Moment hierarchy for the transverse-field Ising antiferromagnet on the stacked triakis triangular lattice, J = (1, 1, 1, 1), h = 2.5

Spins 1/2 with Pauli matrices X, Y, Z sit on the infinite stacked triakis triangular lattice (identical layers directly above each other). Its 3D cell has three sites (A, B1, B2), and A(1,0,0) is A shifted by (1,0,0) cells. Each cell's twelve bonds form four symmetry classes:
class 1, J₁ = 1: A–A(1,0,0), A–A(0,1,0), A–A(1,−1,0) (in a layer, making sheets)
class 2, J₂ = 1: A–B1, A–B1(1,0,0), A–B1(0,1,0), A–B2, A–B2(−1,0,0), A–B2(0,−1,0) (in a layer, making sheets)
class 3, J₃ = 1: A–A(0,0,1) (between layers, making chains)
class 4, J₄ = 1: B1–B1(0,0,1), B2–B2(0,0,1) (between layers, making chains)
H = Σ J ZᵢZⱼ − h Σ Xᵢ counts each bond once, with h = 2.5. Bound the ground-state energy per site, e.

Bounds and proved ranges are rounded outwards (lower ends down, upper ends up). Gaps and percentages come from the printed numbers.

Let z₁, z₂, z₃, z₄ be the means of ⟨ZZ⟩ over each class and x(A), x(B) those of ⟨X⟩ over each letter's sites. Then e = z₁ + 2z₂ + (1/3)z₃ + (2/3)z₄ − (5/6)x(A) − (5/3)x(B). A site's X term anticommutes with its half of its bonds, of norm 7 at an A site and 2.5 at a B site. Their squares add, so e ≥ −(1/3)√(2.5² + 7²) − (2/3)√(2.5² + 2.5²) ≥ −4.8348.

Any state bounds e from above. These repeat a unit along the given cell vectors, perhaps with commuting or disjoint gates on top, so that interval arithmetic can evaluate them on the infinite lattice.
optimized unit | repeated by | e ≤
six unentangled spins | (1,0,0) (0,1,1) (0,1,−1) | −2.8421
six spins with 24 commuting gates exp(−iθSᶻSᶻ), one a bond, in local axes | (1,0,0) (0,1,1) (0,1,−1) | −2.8826
one 12-site cluster | (1,0,1) (1,−1,−1) (0,1,−2) | −2.8550
one 12-site cluster joined by three 4-site gates | (1,0,1) (1,−1,−1) (0,1,−2) | −2.8733

The matrix ⟨P†Q⟩ over any list of operators is positive semidefinite in every state. A ground state averaged over symmetries keeps its energy, so entries can be equated under translations and 24 point operations, and many vanish or coincide by spin symmetries and time reversal. Optimizing over the remaining entries, or moments, is a semidefinite program, whose dual certificate is verified in interval arithmetic. Lists are centred on A and B1, with 1 included, and reach is the sum of an operator's sites' distances from the centre, in bonds. For example, with A, A(1,0,0), B1, A(0,0,1) as sites 0 to 3, the matrix's real part includes
P \ Q | Z₀ | Z₁ | Z₂ | Z₃ | iY₀
Z₀ | 1 | z₁ | z₂ | z₃ | x(A)
Z₁ | z₁ | 1 | ⟨Z₁Z₂⟩ | ⟨Z₁Z₃⟩ | 0
Z₂ | z₂ | ⟨Z₁Z₂⟩ | 1 | ⟨Z₂Z₃⟩ | 0
Z₃ | z₃ | ⟨Z₁Z₃⟩ | ⟨Z₂Z₃⟩ | 1 | 0
iY₀ | x(A) | 0 | 0 | 0 | 1

rung | operators added (how many at each centre) | moments | e ≥ | relative gap to −2.8826 | seconds
1 | X, Y, Z to reach 1 (45+18); H's own bond strings to reach 1 (14+5) | 67 | −3.0805 | 6.9% | <0.1
2 | X, Y, Z to reach 2 (213+105); H's own bond strings to reach 2 (32+8) | 339 | −3.0104 | 4.4% | 0.5
3 | other Pauli strings on bonds to reach 2 (256+64) | 1352 | −2.9632 | 2.8% | 4
4 | H's own bond strings to reach 4 (202+85) | 2244 | −2.9627 | 2.8% | 10

Starting from rung 3's −2.9632, each group of operators is either dropped or extended by one shell:
operators | e ≥ if dropped | next reach (how many) | moments | e ≥ if extended
X, Y, Z | −3.0425 | not run | – | –
H's own bond strings | −2.9720 | 3 (124+49) | 1865 | −2.9628
other Pauli strings on bonds | −3.0104 | not run | – | –
Dropping X, Y, Z costs most, 0.0793 or 98% of that rung's gap.

Rung 4 raises the −4.8348 found by hand to −2.9627, with a separate certificate that isn't printed. So −2.9627 ≤ e ≤ −2.8826, which is 0.0405 to 0.1206 below the unentangled state's −2.8421. Minimizing and maximizing a mean under rung 3 and e ≤ −2.8826 bounds it too.
symmetry-averaged mean | rung 4, uncertified | best trial state | proved range
z₁ | −0.028 | −0.241 | −0.319 to 0.495
z₂ | −0.315 | −0.184 | −0.626 to −0.083
z₃ | −0.555 | −0.714 | not run
z₄ | −0.521 | −0.414 | not run
x(A) | 0.672 | 0.525 | not run
x(B) | 0.728 | 0.794 | 0.464 to 0.944
ZZ on A–B1(0,0,1) (2 steps) | 0.288 | not run | 0.038 to 0.614
ZZ on A–B1(1,1,0) (2 steps) | −0.022 | not run | −0.600 to 0.656
ZZ on A–B1(1,1,1) (3 steps) | 0.022 | not run | −0.661 to 0.610
ZZ on A–B1(0,0,2) (3 steps) | −0.292 | not run | not run

At other values of h, rung 3 and a state with commuting gates, its repeating unit and angles chosen afresh for each row, give these bounds, beside some of the rung's uncertified means:
h | e ≥ | e ≤ | relative gap | x(A) | x(B) | ZZ on A–B1(0,0,1)
1 | −2.1700 | −2.1483 | 1.0% | 0.39 | 0.31 | 0.53
1.5 | −2.3723 | −2.3273 | 1.9% | 0.49 | 0.46 | 0.47
2 | −2.6382 | −2.5642 | 2.9% | 0.58 | 0.60 | 0.39
3 | −3.3452 | −3.2667 | 2.4% | 0.77 | 0.84 | 0.18
3.5 | −3.7759 | −3.7163 | 1.6% | 0.85 | 0.92 | 0.10
4.5 | −4.7052 | −4.6782 | 0.58% | 0.92 | 0.96 | 0.04